Ground-state bootstrap of a loop of four Josephson junctions

Superconducting islands 1, 2 and 3 and the ground, 0, are joined by the junctions 1–0 (two pairs at a time), 1–3, 2–0 and 2–3 (area 0.5, flux phase π/2). A junction of the default area, 1, has capacitance C and Josephson energy 0.5, in units of e²/2C. H = 4nᵀc⁻¹n + V, where c is the capacitance matrix in units of C, nⱼ = −i ∂/∂φⱼ counts Cooper pairs, with no cut-off, and
  V = −0.5 cos φ₂ − 0.5 cos 2φ₁ − 0.5 cos(φ₁ − φ₃) + 0.25 sin(φ₂ − φ₃).
Bound the ground energy E₀ on both sides.

Bounds, including derived ones, are rounded outwards (lower ones down, upper ones up). Gaps and growth factors come from the printed numbers.

Here c = [2, 0, −1; 0, 1.5, −0.5; −1, −0.5, 1.5], so the charging energy is 3.2n₁² + 1.6n₁n₂ + 4.8n₁n₃ + 3.2n₂² + 3.2n₂n₃ + 4.8n₃². The ground state is invariant under (φ₁, φ₂, φ₃) → (−φ₁ + π, −φ₂, −φ₃ + π). For an angle θ, write i[H, θ] = 2κm with [θ, m] = i, and V′ = i[m, V]. The stationarity of m sin tθ is the recursion 2κt⟨m cos tθ m⟩ = ⟨V′ sin tθ⟩ − ½κt³⟨cos tθ⟩. For instance, at t = 1:
  θ = 2φ₁: κ = 12.8, m = 0.5n₁ + 0.125n₂ + 0.375n₃, V′ = 0.0625 sin φ₂ + 0.5 sin 2φ₁ + 0.0625 sin(φ₁ − φ₃) − 0.0625 cos(φ₂ − φ₃)
    ⟨m cos θ m⟩ = (40 − 1024⟨cos 2φ₁⟩ + 5⟨cos(φ₁ + φ₃)⟩ − 5⟨cos(2φ₁ + φ₂)⟩ + 5⟨cos(2φ₁ − φ₂)⟩ − 40⟨cos 4φ₁⟩ − 5⟨cos(3φ₁ − φ₃)⟩ − 5⟨sin(2φ₁ + φ₂ − φ₃)⟩ − 5⟨sin(2φ₁ − φ₂ + φ₃)⟩)/4096
  θ = φ₁ − φ₃: κ = 3.2, m = 0.25n₁ − 0.25n₂ − 0.75n₃, V′ = −0.125 sin φ₂ + 0.25 sin 2φ₁ + 0.5 sin(φ₁ − φ₃) + 0.125 cos(φ₂ − φ₃)
    ⟨m cos θ m⟩ = (20 + 10⟨cos(φ₁ + φ₃)⟩ − 128⟨cos(φ₁ − φ₃)⟩ + 5⟨sin(φ₁ − φ₂)⟩ + 5⟨cos(φ₁ + φ₂ − φ₃)⟩ − 5⟨cos(φ₁ − φ₂ − φ₃)⟩ − 10⟨cos(3φ₁ − φ₃)⟩ − 20⟨cos(2φ₁ − 2φ₃)⟩ + 5⟨sin(φ₁ + φ₂ − 2φ₃)⟩)/512

For a real periodic F, H is the local energy ε = (H exp F)/exp F plus a positive form in the operators ∂ⱼ − ∂ⱼF. Take
  F = 0.14 cos φ₂ + 0.04 cos 2φ₁ + 0.14 cos(φ₁ − φ₃) − 0.05 sin(φ₂ − φ₃)
  ∂₁F = −0.08 sin 2φ₁ − 0.14 sin(φ₁ − φ₃)
  ∂₂F = −0.14 sin φ₂ − 0.05 cos(φ₂ − φ₃)
  ∂₃F = 0.14 sin(φ₁ − φ₃) + 0.05 cos(φ₂ − φ₃)
  ε = −0.07896 − 0.052 cos φ₂ − 0.0112 sin φ₃ + 0.012 cos 2φ₁ − 0.00896 cos(φ₁ + φ₃) − 0.052 cos(φ₁ − φ₃) − 0.0112 sin(φ₁ − φ₂) + 0.03136 cos 2φ₂ + 0.01 sin(φ₂ − φ₃) + 0.00896 cos(2φ₁ + φ₂) − 0.00896 cos(2φ₁ − φ₂) − 0.01568 cos(φ₁ + φ₂ − φ₃) + 0.01568 cos(φ₁ − φ₂ − φ₃) − 0.0112 sin(2φ₂ − φ₃) + 0.01024 cos 4φ₁ + 0.00896 cos(3φ₁ − φ₃) + 0.0064 sin(2φ₁ + φ₂ − φ₃) + 0.03136 cos(2φ₁ − 2φ₃) + 0.0064 sin(2φ₁ − φ₂ + φ₃) − 0.0112 sin(φ₁ + φ₂ − 2φ₃) − 0.006 cos(2φ₂ − 2φ₃)
A sum of squares proves ε ≥ −0.21, so E₀ ≥ −0.21.

At level L, an operator O combines products of up to L of V's exponentials, and of up to L − 1 with one nⱼ. Every state has ⟨O†O⟩ ≥ 0, and the ground state is stationary and has ⟨O†[H, O]⟩ ≥ 0 too. The least and greatest ⟨H⟩ that they allow bound E₀, by exactly checked semidefinite duals. The gap is from the lower bound to the best trial energy, relative to the energy gained from V, −E₀ ≈ 0.0937.

L | operators | lower, from ⟨O†O⟩ alone | lower | upper | gap | seconds
1 | 12 | −0.2121 | −0.1116 | none | 0.19 | 0.1
2 | 68 | −0.09428 | −0.093736 | 3.9539 | 4.5×10⁻⁴ | 15

Trial states give E₀ ≤ −0.0485 (a product state) and E₀ ≤ −0.093694 (all |nⱼ| ≤ 9). The bootstrap's upper bound can't pass about 1.1, the ground energy with n shifted by (1/3, −1/3, 1/3), whose commutators are the same. With constraints left out at level 2:

restriction | lower | distance from the best trial energy grows by
no new operator uses 2φ₁ | −0.09456 | ×21
no new operator uses φ₂ | −0.0963 | ×62
no new operator uses φ₂ − φ₃ | −0.0948 | ×26

The constraints bound other means too. The last two columns are uncertified.

mean of | certified at level 2, with ⟨H⟩ ≤ the trial energy | an optimum of ⟨O†O⟩ ≥ 0 at level 1 | product state
cos 2φ₁ | [0.03900, 0.03920] | 0.12 | 0.039
cos(φ₁ − φ₃) | [0.1526, 0.1544] | 0.29 | 0 within 10⁻⁴
cos φ₂ | [0.1526, 0.1544] | 0.29 | 0.15
sin(φ₂ − φ₃) | [−0.05299, −0.05208] | −0.20 | −0.0012

O = −sin φ₂ − sin(φ₁ − φ₃) has zero mean, ⟨O[H, O]⟩ ≤ 3.194 and ⟨O²⟩ ≥ 0.983, so E₁ − E₀ ≤ 3.250 (diagonalization gives 2.924). Second-order perturbation theory gives −0.094401, which is provably too low.